A moment bootstrap for the Hubbard model on the Union Jack lattice at n = 3/2

Spin-½ electrons move on an infinite two-dimensional lattice with sites A and B in each cell. Each cell's bonds, with the far end's cell offset in brackets, are of two types:
  α (half-diagonals): A–B, B–A(1,0), B–A(0,1), B–A(1,1), with t = 1
  β (sides): A–A(1,0), A–A(0,1), with t = 0.5
Coordination numbers are 8 for A, and 4 for B.

  H = −Σ_bonds t T_ij + Σ_sites U d_i,

with T_ij = Σ_σ (c†_iσ c_jσ + h.c.), n_i = n_i↑ + n_i↓ and d_i = n_i↑ n_i↓. Here U = 2. There are n = 3/2 electrons per site, or 3 per cell, and e is the ground-state energy per site. Which families of operators raise the lower bound on e most?

Bounds on e are rounded outwards (lower ones down, upper ones up). Gaps and percentages come from the rounded bounds.

For any operators O_a, the matrix ⟨O_a† O_b⟩ is positive semidefinite. The expectation values (moments) of a ground state averaged over the symmetries of H obey this. So the least energy of all symmetric moments that do, and that have the given density, is a lower bound, which a sum of squares certifies. Sites are named by position, so B10 is site B of cell (1,0). The equations of motion
  [c↑(A11), H] = −[c↑(B00) + c↑(B01) + c↑(B10) + c↑(B11)] − 0.5 [c↑(A01) + c↑(A10) + c↑(A12) + c↑(A21)] + 2 n↓(A11) c↑(A11),
  [c↑(B00), H] = −[c↑(A00) + c↑(A01) + c↑(A10) + c↑(A11)] + 2 n↓(B00) c↑(B00)
suggest which O to try.

Positive density matrices on single bonds, kept throughout, give e ≥ −1.5097. At that optimum the amplitudes g = ⟨c†_i↑ c_j↑⟩ around site A have Σg² = 4 × 0.2481² + 4 × 0.2747² ≈ 0.548, above Pauli's limit ⟨n↑⟩(1 − ⟨n↑⟩) = 0.722 × 0.278 ≈ 0.201. Operators are taken from windows: those of radius 0 to 2, counted in bonds, around the sites A00 B00 A01 hold 3, 14 and 34 sites. Taking as O every c_i and c†_i in the largest window gives −0.1854. That optimum has Σg² = 4 × 0.1565² + 4 × 0.0334² ≈ 0.102. The site is empty, spin up, spin down or doubly occupied with probabilities 0, 0.2405, 0.2405 and 0.519, for which Cauchy–Schwarz allows 0.2405(√0 + √0.519)² ≈ 0.125. Adding b_iσ = (2n_i,−σ − 1)c_iσ gives −0.1315. With windows of radius 0, 1 and 2 this bound is −0.5616, −0.1735 and −0.1315.

Upper bounds come from trial states. Uncorrelated sites, filled at random so as to minimize just the on-site terms, have energy 1. A Hartree–Fock state with no appreciable local spins and about equal densities on equivalent sites gives e ≤ −0.0290. Separate strips holding 7/9 of the bonds, in matrix-product states of bond dimension 50, give e ≤ 0.0542. A gap is the distance from a lower bound to −0.0290, relative to the energy 1 + 0.0290 = 1.0290 gained over the uncorrelated sites.

Each round now tries every remaining family and keeps the best. One-site operators fill the window of radius 1, and the others that of radius 0, which has 3 bonds. Here a pair i, j is a bond; a triple i, j, k is any three connected sites; ñ_i = n_i − 1; S is the spin. Adjoints and all spin components are included. The 4-site ρ is the density matrix of the sites B00 A01 B01 A11. A ground state also has ⟨[H, O]⟩ = 0, which is tried for number-conserving O of low degree whose equation needs no new moments. Each entry is the rise of the rounded lower bound, in percent of the distance 0.1025 from −0.1315 to the upper bound, and 0 stands for anything under 0.05.
family | new moments at first | round 1 | round 2 | round 3 | round 4 | round 5 | round 6
{n_i, n_i², S_i, c†_i c_j} | 88 | 0 | 0 | 0 | 0 | 0 | 0
{c_i c_i, c_i c_j} | 28 | 0 | 0 | 0 | 0 | 0 | 0
ñ_i c_j | 121 | 0.5 | 1.1 | 0.5 | kept | kept | kept
S_i c_j | 122 | 4.7 | kept | kept | kept | kept | kept
c†_i c_j c_j | 124 | 0.8 | 0.8 | 0.3 | 0.4 | 0.5 | kept
S_i S_j | 2 | 0 | 0 | 0 | 0 | 0 | 0
S_i b_j | 122 | 3.4 | 1.6 | kept | kept | kept | kept
c†_i c_j c_k | 196 | 0 | 0.2 | 0.1 | 0.4 | kept | kept
ñ_i ñ_j c_k | 113 | 0 | 0 | 0 | 0.1 | 0 | 0
4-site ρ | 283 | 0.8 | 0.7 | 0.1 | 0.2 | 0.2 | 0.1
⟨[H, O]⟩ = 0 | 0 | 0.7 | 0.1 | 0.3 | 0.3 | 0.3 | 1.3
Once c†_i c_j c_j is in, the gain from ⟨[H, O]⟩ = 0 grows from 0.3% to 1.3%. Once S_i c_j is in, the gain from ñ_i c_j grows from 0.5% to 1.1%.

In the ladder each row adds to those above it. The last columns are some uncertified means at one optimum. Sums and limits use their unrounded values.
added | moments | largest matrix | seconds for this solve alone | lower bound | gap | d_i on B | T_ij on α | T_ij on β | S_i·S_j on α | S_i·S_j on β | Σg² | its Cauchy–Schwarz limit
bonds only | 22 | 4 | <0.1 | −1.5097 | 144% | 0.563 | 0.992 | 1.099 | −0.017 | −0.057 | 0.548 | 0.173
c_i | 50 | 34 | <0.1 | −0.1854 | 15% | 0.481 | 0.626 | −0.134 | −0.034 | −0.067 | 0.102 | 0.125
b_i | 114 | 68 | 0.2 | −0.1315 | 10% | 0.526 | 0.588 | −0.041 | −0.169 | −0.168 | 0.087 | 0.159
S_i c_j | 236 | 74 | 0.2 | −0.1267 | 9.5% | 0.530 | 0.592 | −0.049 | −0.031 | −0.005 | 0.088 | 0.161
S_i b_j | 351 | 80 | 0.3 | −0.1251 | 9.3% | 0.531 | 0.591 | −0.045 | −0.027 | −0.008 | 0.088 | 0.164
ñ_i c_j | 472 | 86 | 0.5 | −0.1246 | 9.3% | 0.532 | 0.591 | −0.046 | −0.025 | −0.009 | 0.088 | 0.164
c†_i c_j c_k | 662 | 92 | 0.8 | −0.1242 | 9.3% | 0.532 | 0.591 | −0.046 | −0.025 | −0.004 | 0.088 | 0.164
c†_i c_j c_j | 777 | 98 | 1 | −0.1237 | 9.2% | 0.532 | 0.590 | −0.045 | −0.024 | −0.002 | 0.088 | 0.164
⟨[H, O]⟩ = 0 | 777 | 98 | 1 | −0.1224 | 9.1% | 0.532 | 0.591 | −0.045 | −0.024 | −0.003 | 0.088 | 0.165
all the others at once | 1191 | 101 | 3 | −0.1222 | 9.1% | 0.532 | 0.591 | −0.045 | −0.024 | −0.004 | 0.088 | 0.165
A spin with eight neighbours has Σ_j S_i·S_j ≥ −2.5. In the row 'b_i', site A holds a spin with probability 0.493, which allows −1.233, yet the sum is −1.346. The later rows respect this to 0.01 at that site.

From the bound −0.1224 after round 6, leaving out c_i costs 0.2940; b_i costs 0.0329; S_i c_j costs 0.0036; ñ_i c_j costs 0.0019; c†_i c_j c_j costs 0.0015; ⟨[H, O]⟩ = 0 costs 0.0013; S_i b_j costs 0.0009; c†_i c_j c_k costs 0.0005.

The gap 0.0932 of the best bound splits among the terms of H by the difference of their uncertified means:
term | coefficient per site | mean in the bound | in the best trial state | part of the gap
d_i on A | 1 | 0.50540 | 0.56450 | 0.0591
d_i on B | 1 | 0.53215 | 0.56050 | 0.0284
T_ij on α bonds | −2 | 0.59108 | 0.60195 | −0.0217
T_ij on β bonds | −0.5 | −0.04494 | −0.09966 | 0.0274

Result: −0.1222 ≤ e ≤ −0.0290, a gap of 9.1%.